A band-filling lower bound for the infinite-U Hubbard model on the pyrochlore lattice at n = 3/4

Spin-½ electrons move on an infinite three-dimensional lattice with sites A, B, C and D in each cell, and the operators c are projected so that no site is doubly occupied. Each cell's bonds, with the far end's cell offset in brackets, are A–B, A–C, A–D, B–C, B–D, C–D, B–A(1,0,0), C–A(0,1,0), D–A(0,0,1), B–D(1,0,−1), B–C(1,−1,0), C–D(0,1,−1). Each site has six bonds.

  H = −Σ_bonds t T_ij,

with T_ij = Σ_σ (c†_iσ c_jσ + h.c.) and n_i = n_i↑ + n_i↓. Here t = 1. There are n = 3/4 electrons per site, or 3 per cell, and e is the ground-state energy per site. How well does Pauli's principle for the projected operators bound e?

Bounds are rounded outwards (lower ones down, upper ones up), and a tiny safety margin can shift even round values. Gaps and percentages come from the printed numbers.

All sites are equivalent, so a ground state averaged over lattice symmetries and spin rotations has ⟨n_iσ⟩ = 3/8. The projected operators obey {c_iσ, c†_jσ} = δ_ij (1 − n_i,−σ), so a level ε of the hopping matrix holds at most 5/8 of an electron of each spin. For any μ,
  e ≥ 0.75μ + 2 avg f(ε), with f = min(0, τ) and τ = (5/8)(ε − μ),
where avg is the mean over the levels.

At wave vector k the levels solve ε⁴ − (12 + 2 cos k₁ + 2 cos k₂ + 2 cos k₃ + 2 cos(k₁ − k₃) + 2 cos(k₁ − k₂) + 2 cos(k₂ − k₃))ε² + (16 + 8 cos k₁ + 8 cos k₂ + 8 cos k₃ + 8 cos(k₁ − k₃) + 8 cos(k₁ − k₂) + 8 cos(k₂ − k₃))ε − 8 cos k₁ − 8 cos k₂ − 8 cos k₃ − 8 cos(k₁ − k₃) − 8 cos(k₁ − k₂) − 8 cos(k₂ − k₃) = 0. Let w sum the products of t over the walks of j steps from A to each site. By j:
    1: 1 on B(−1,0,0), C(0,−1,0), D(0,0,−1), B, C, D. Σw² = 6.
    2: 6 on A; 2 on 6 sites; 1 on 18 sites. Σw² = 78.
    3: 13 on 6 sites; 12 on A; 4 on 18 sites; 2 on 6 sites; 1 on 42 sites. Σw² = 1512.
    4: 78 on A; 50 on 6 sites; 25 on 12 sites; 24 on 6 sites; 12 on 6 sites; 8 on 12 sites; 7 on 24 sites; 6 on 6 sites; 2 on 24 sites; 1 on 54 sites. Σw² = 35214.
    5: 300 on A; 252 on 6 sites; 126 on 12 sites; 120 on 6 sites; 80 on 6 sites; 56 on 12 sites; 48 on 24 sites; 41 on 6 sites; 20 on 6 sites; 18 on 12 sites; 16 on 6 sites; 10 on 24 sites; 9 on 24 sites; 8 on 6 sites; 4 on 18 sites; 2 on 66 sites; 1 on 42 sites. Σw² = 902496.
    6: 1512 on A; 1176 on 6 sites; 682 on 12 sites; 641 on 6 sites; 460 on 6 sites; 348 on 12 sites; 291 on 24 sites; 242 on 6 sites; 156 on 6 sites; 140 on 12 sites; 120 on 6 sites; 83 on 12 sites; 80 on 12 sites; 72 on 24 sites; 62 on 6 sites; 44 on 18 sites; 25 on 24 sites; 24 on 12 sites; 22 on 6 sites; 21 on 24 sites; 14 on 12 sites; 12 on 24 sites; 10 on 6 sites; 6 on 26 sites; 3 on 48 sites; 2 on 54 sites; 1 on 54 sites. Σw² = 24590208.
The moment M_j = avg ε^j is (−1)^j w at the start, and M_2j = Σw². These and longer walks give M_1 = 0, M_2 = 6, M_3 = −12, M_4 = 78, M_5 = −300, M_6 = 1512, M_7 = −7056 and M_8 = 35214.

A site's |t| add up to 6, so x = ε/6 lies in [−1, 1], and any polynomial p(x) ≤ f there gives a bound. It suffices that p ≤ 0 and p ≤ τ, which exact root isolation confirms. The mean of x^j is M_j/6^j.
  μ = 0.5: τ = 0.625ε − 0.3125, p = −2.249x² + 2.25x − 0.563, and 0.375 + 2(−0.563 − 2.249 × 1/6) gives e ≥ −1.5007.
  μ = 1.5: τ = 0.625ε − 0.9375, p = −3.768x⁴ − 4.853x³ − 1.341x² + 3.893x − 0.941, and 1.125 + 2(−0.941 − 1.341 × 1/6 − 4.853 × (−1/18) − 3.768 × 13/216) gives e ≥ −1.1184.
  μ = 1.7: τ = 0.625ε − 1.0625, p = −9.442x⁶ − 19.3x⁵ − 12.148x⁴ − 1.435x³ + 0.782x² + 3.859x − 1.084, and 1.275 + 2(−1.084 + 0.782 × 1/6 − 1.435 × (−1/18) − 12.148 × 13/216 − 19.3 × (−25/648) − 9.442 × 7/216) gives e ≥ −1.0580.
For the last, with each entry rounded from its exact value:
ε | τ | f | p
−6 | −4.813 | −4.813 | −5.016
−4.5 | −3.875 | −3.875 | −3.877
−3 | −2.938 | −2.938 | −2.942
−1.5 | −2.000 | −2.000 | −2.008
0 | −1.063 | −1.063 | −1.084
1.5 | −0.125 | −0.125 | −0.161
3 | 0.813 | 0 | −0.648
4.5 | 1.750 | 0 | −8.459
6 | 2.688 | 0 | −38.768

Upper bounds come from trial states. Uncorrelated sites, filled at random, have energy 0. A Fermi sea with one fixed spin direction on each site (a net spin of 0.38 per site) gives e ≤ −0.4995. Separate rods holding 17/24 of the bonds, in matrix-product states of bond dimension 120, give e ≤ −0.7207. A gap is the distance from a lower bound to −0.7207, relative to the energy 0.7207 gained over the uncorrelated sites.

Higher degrees use longer walks:
highest degree allowed | μ | lower bound | gap | seconds
2 | 0.5 | −1.5007 | 108% | <0.1
4 | 1.5 | −1.1184 | 55% | <0.1
6 | 1.7 | −1.0580 | 47% | 0.1
8 | 1.8 | −1.0336 | 43% | 0.1
12 | 1.9 | −1.0177 | 41% | 0.2
16 | 1.94 | −1.0114 | 40% | 0.3
24 | 1.97 | −1.0062 | 40% | 0.5

Without the projection, the degree-24 bound on the free band is −2.1364, a gap of 196%. The table's last row closes 80% of that.

Anderson's bound instead spreads one cell of H − μN over equivalent terms of an operator h on the sites A001 B001 C001 D001 D010 A011, numbered from 1, and takes its lowest level over all particle numbers. Sites are named by position, so B100 is site B of cell (1,0,0). The best weights, at μ = 4, round to
  h = −6(T_12 + T_14 + T_24)/3 − 6(T_13 + T_23 + T_34)/3 − 12(n_1 + n_2 + n_4)/3 − 4 n_3.
With 0, 1, 2, … electrons the lowest levels are about 0.00, −10.00, −16.000, −16.000, −16.000, −16.000, −16.000. The proved minimum gives e ≥ [−16.0001 + 4 × 3]/4 ≥ −1.0001.
Below, n varies, and new upper bounds are from mean-field states.
n | no projection | degree 24 | cluster | upper bound
1/8 | −0.6264 | −0.6214 | −0.7501 | −0.5630
1/4 | −1.1339 | −1.1076 | −1.3161 | −0.9486
1/2 | −1.9027 | −1.5747 | −1.5820 | −0.9991
3/4 | −2.1364 | −1.0062 | −1.0001 | −0.7207
7/8 | −2.1283 | −0.5079 | −0.5001 | −0.2497
The cluster beats the degree-24 bound at n = 3/4 and 7/8.

Result: −1.0001 ≤ e ≤ −0.7207, a gap of 39%. The lower bound comes from the cluster, as worked above. The best mean-field energy found, −0.4995, is too high by 0.2212 to 0.5006.